The ground state's angular momentum in a quantum ring in a non-uniform field

The Hamiltonian H = (−i∇ − A)² acts on the continuum ring 1/2 < r < 1, with ∂ψ/∂r = 0 at r = 1/2 and ψ = 0 at r = 1. The field is B = 4 + 12r², in the hole too, plus a line of 0.25 flux quanta at the centre, so A_φ = 0.25/r + 2r + 3r³. Which angular factor e^(imφ) has the lowest level E, and what is E?

Bounds are rounded outwards (lower ones down, upper ones up). Gaps come from the printed numbers.

The enclosed flux is Φ = 0.25 + 2r² + 3r⁴ quanta, and sector m has the potential (m − Φ)²/r². Since 0.9375 ≤ Φ ≤ 5.25, any m < 0 or m > 6 has a higher potential everywhere than the nearer of those two, and can't be lowest. Put r = 1/2 + ½x and call the radial function f(x). For f > 0 obeying the boundary conditions, a sector's lowest level lies within the range of Hf/f (Barta). When its numerator and denominator are expanded in x^j(1 − x)^(n − j), with n the larger degree, Hf/f is a weighted mean of the ratios of their coefficients. Numerical solutions suggest separating the sectors at 14.5.

m = 2: Hf = [−(256 + 512x + 256x²)f″ − (256 + 256x)f′ + (289 − 952x − 100x² + 1048x³ + 1246x⁴ + 792x⁵ + 300x⁶ + 72x⁷ + 9x⁸)f]/(64 + 128x + 64x²), with f′(0) = 0.
  f = (1 − x)(12 + 12x − 2x² − 11x³ + 4x⁴ + x⁵), f′ = −28x − 27x² + 60x³ − 15x⁴ − 6x⁵,
  Hf/f = (10636 + 34540x + 32110x² − 16011x³ − 5956x⁴ + 10725x⁵ − 2268x⁶ − 6734x⁷ − 2308x⁸ + 1078x⁹ + 1182x¹⁰ + 489x¹¹ + 108x¹² + 9x¹³)/(768 + 2304x + 2176x² − 192x³ − 1280x⁴ − 128x⁵ + 384x⁶ + 64x⁷).
The ratios are 10636/768 ≈ 13.85, 172808/12288 ≈ 14.06, 1276198/89728 ≈ 14.22, 5658735/395456 ≈ 14.31, 16803524/1172480 ≈ 14.33, 35320608/2467648 ≈ 14.31, 54151152/3790976 ≈ 14.28, 61416232/4303424 ≈ 14.27, 51604064/3610112 ≈ 14.29, 31745472/2211520 ≈ 14.35, 13886176/962560 ≈ 14.43, 4079472/282368 ≈ 14.45, 719168/50176 ≈ 14.33, 57600/4096 ≈ 14.06, all below 14.5.

m = 0: Hf = [−(256 + 512x + 256x²)f″ − (256 + 256x)f′ + (225 + 840x + 1564x² + 1816x³ + 1438x⁴ + 792x⁵ + 300x⁶ + 72x⁷ + 9x⁸)f]/(64 + 128x + 64x²).
  f = (1 − x)(3 + 3x − 2x²), f′ = −10x + 6x²,
  Hf/f = (3235 + 10363x + 11370x² + 8460x³ + 6634x⁴ + 3058x⁵ + 400x⁶ − 468x⁷ − 357x⁸ − 117x⁹ − 18x¹⁰)/(192 + 576x + 448x² − 64x³ − 128x⁴).
The ratios are 3235/192 ≈ 16.85, 42713/2496 ≈ 17.11, 250212/14272 ≈ 17.53, 860688/47296 ≈ 18.20, 1934056/100672 ≈ 19.21, 2978200/143936 ≈ 20.69, 3192288/140096 ≈ 22.79, 2355904/91712 ≈ 25.69, 1145392/38656 ≈ 29.63, 330256/9472 ≈ 34.87, 42560/1024 ≈ 41.56, all above 14.5.

m = 1: Hf = [−(256 + 512x + 256x²)f″ − (256 + 256x)f′ + (1 − 56x + 732x² + 1432x³ + 1342x⁴ + 792x⁵ + 300x⁶ + 72x⁷ + 9x⁸)f]/(64 + 128x + 64x²).
  f = (1 − x)(34 + 34x − 29x² − 8x³ + 7x⁴ + 2x⁵), f′ = −126x + 63x² + 60x³ − 25x⁴ − 12x⁵,
  Hf/f = (32290 + 94898x + 57515x² − 20552x³ − 10681x⁴ + 6350x⁵ − 8234x⁶ − 9568x⁷ − 24x⁸ + 4046x⁹ + 2847x¹⁰ + 1032x¹¹ + 207x¹² + 18x¹³)/(2176 + 6528x + 4672x² − 2048x³ − 2432x⁴ + 512x⁵ + 704x⁶ + 128x⁷).
The ratios are 32290/2176 ≈ 14.839, 514668/34816 ≈ 14.783, 3714911/252736 ≈ 14.699, 16110321/1102528 ≈ 14.612, 46912034/3226048 ≈ 14.542, 97007096/6689216 ≈ 14.502, 146740616/10117440 ≈ 14.504, 164564792/11309376 ≈ 14.551, 136888720/9350848 ≈ 14.639, 83396800/5654848 ≈ 14.748, 36133872/2435200 ≈ 14.838, 10530832/708864 ≈ 14.856, 1852192/125440 ≈ 14.766, 150144/10240 ≈ 14.663, all above 14.5.

m = 3: Hf = [−(256 + 512x + 256x²)f″ − (256 + 256x)f′ + (1089 − 1848x − 932x² + 664x³ + 1150x⁴ + 792x⁵ + 300x⁶ + 72x⁷ + 9x⁸)f]/(64 + 128x + 64x²).
  f = (1 − x)(8 + 8x − x² − 3x³), f′ = −18x − 6x² + 12x³,
  Hf/f = (13320 + 15432x + 5855x² + 8725x³ + 20988x⁴ + 17668x⁵ + 5594x⁶ − 1266x⁷ − 2028x⁸ − 900x⁹ − 225x¹⁰ − 27x¹¹)/(512 + 1536x + 1472x² + 192x³ − 448x⁴ − 192x⁵).
The ratios are 13320/512 ≈ 26.02, 161952/7168 ≈ 22.59, 892775/44992 ≈ 19.84, 2953660/167040 ≈ 17.68, 6549008/407360 ≈ 16.08, 10295264/684800 ≈ 15.03, 11821384/809280 ≈ 14.61, 10011104/671872 ≈ 14.90, 6166848/383680 ≈ 16.07, 2629248/143360 ≈ 18.34, 691056/31488 ≈ 21.95, 83136/3072 ≈ 27.06, all above 14.5.

m = 4: Hf = [−(256 + 512x + 256x²)f″ − (256 + 256x)f′ + (2401 − 2744x − 1764x² + 280x³ + 1054x⁴ + 792x⁵ + 300x⁶ + 72x⁷ + 9x⁸)f]/(64 + 128x + 64x²).
  f = (1 − x)(5 + 5x + x² − 3x³), f′ = −8x − 12x² + 12x³,
  Hf/f = (14053 + 12621x + 4437x² − 5079x³ + 13138x⁴ + 14802x⁵ + 5674x⁶ − 510x⁷ − 1671x⁸ − 783x⁹ − 207x¹⁰ − 27x¹¹)/(320 + 960x + 1024x² + 256x³ − 320x⁴ − 192x⁵).
The ratios are 14053/320 ≈ 43.92, 167204/4480 ≈ 37.32, 903562/28224 ≈ 32.01, 2921544/105472 ≈ 27.70, 6284248/259392 ≈ 24.23, 9480160/440192 ≈ 21.54, 10318000/525248 ≈ 19.64, 8201152/440064 ≈ 18.64, 4730448/253312 ≈ 18.67, 1904192/95232 ≈ 20.00, 480416/20992 ≈ 22.89, 56448/2048 ≈ 27.56, all above 14.5.

m = 5: Hf = [−(256 + 512x + 256x²)f″ − (256 + 256x)f′ + (4225 − 3640x − 2596x² − 104x³ + 958x⁴ + 792x⁵ + 300x⁶ + 72x⁷ + 9x⁸)f]/(64 + 128x + 64x²).
  f = (1 − x)(2 + 2x + 3x² − 3x³), f′ = 2x − 18x² + 12x³,
  Hf/f = (7938 + 8338x + 20171x² − 16707x³ + 4840x⁴ + 10976x⁵ + 5370x⁶ + 246x⁷ − 1314x⁸ − 666x⁹ − 189x¹⁰ − 27x¹¹)/(128 + 384x + 576x² + 320x³ − 192x⁴ − 192x⁵).
The ratios are 7938/128 ≈ 62.02, 95656/1792 ≈ 53.38, 540141/11456 ≈ 47.15, 1849812/43904 ≈ 42.13, 4217440/111424 ≈ 37.85, 6689760/195584 ≈ 34.20, 7547352/241216 ≈ 31.29, 6103712/208256 ≈ 29.31, 3511392/122944 ≈ 28.56, 1387008/47104 ≈ 29.45, 340688/10496 ≈ 32.46, 38976/1024 ≈ 38.06, all above 14.5.

m = 6: Hf = [−(256 + 512x + 256x²)f″ − (256 + 256x)f′ + (6561 − 4536x − 3428x² − 488x³ + 862x⁴ + 792x⁵ + 300x⁶ + 72x⁷ + 9x⁸)f]/(64 + 128x + 64x²).
  f = (1 − x)(3 + 3x − 2x²), f′ = −10x + 6x²,
  Hf/f = (22243 + 13243x − 32406x² − 2676x³ + 7978x⁴ + 5938x⁵ + 1552x⁶ − 468x⁷ − 357x⁸ − 117x⁹ − 18x¹⁰)/(192 + 576x + 448x² − 64x³ − 128x⁴).
The ratios are 22243/192 ≈ 115.85, 235673/2496 ≈ 94.42, 1087716/14272 ≈ 76.21, 2883984/47296 ≈ 60.98, 4865320/100672 ≈ 48.33, 5456728/143936 ≈ 37.91, 4128480/140096 ≈ 29.47, 2097856/91712 ≈ 22.87, 700720/38656 ≈ 18.13, 145168/9472 ≈ 15.33, 14912/1024 ≈ 14.56, all above 14.5.

So the ground state has m = 2. Polynomials fitted to flatten Hf/f about the numerical energies, checked exactly, for it and for m = 1, which lies about 0.421 higher:
degree | E ≥ | E ≤ | m = 1 level ≥ | ≤ | E's gap/splitting | seconds
3 | 12 | 25 | 13 | 33 | 31 | 0.01
4 | 11.4 | 20.5 | 12.4 | 19.2 | 22 | 0.02
6 | 14.16 | 14.30 | 14.611 | 14.696 | 0.33 | 0.02
8 | 14.2277 | 14.2378 | 14.6498 | 14.6586 | 0.024 | 0.03
11 | 14.232678 | 14.232708 | 14.654106 | 14.654128 | 7.1e-5 | 0.04
15 | 14.232692949 | 14.232692993 | 14.654116773 | 14.654116795 | 1.0e-7 | 0.05

The candidate sectors' lowest levels are about 20.002 (m = 0), 14.654 (m = 1), 14.233 (m = 2), 18.463 (m = 3), 26.900 (m = 4), 38.939 (m = 5) and 53.898 (m = 6).

The lowest sector as B is scaled, with the flux line fixed:
factor | m | lower | upper
0.3 | 1 | 13.2558 | 13.2559
0.55 | 1 | 13.1645 | 13.1646
0.85 | 1 | 13.9287 | 13.9288
1 | 2 | 14.2326 | 14.2327
1.1 | 2 | 14.2101 | 14.2102
So E is lower at factor 0.55 than at 0.3, although the field is stronger.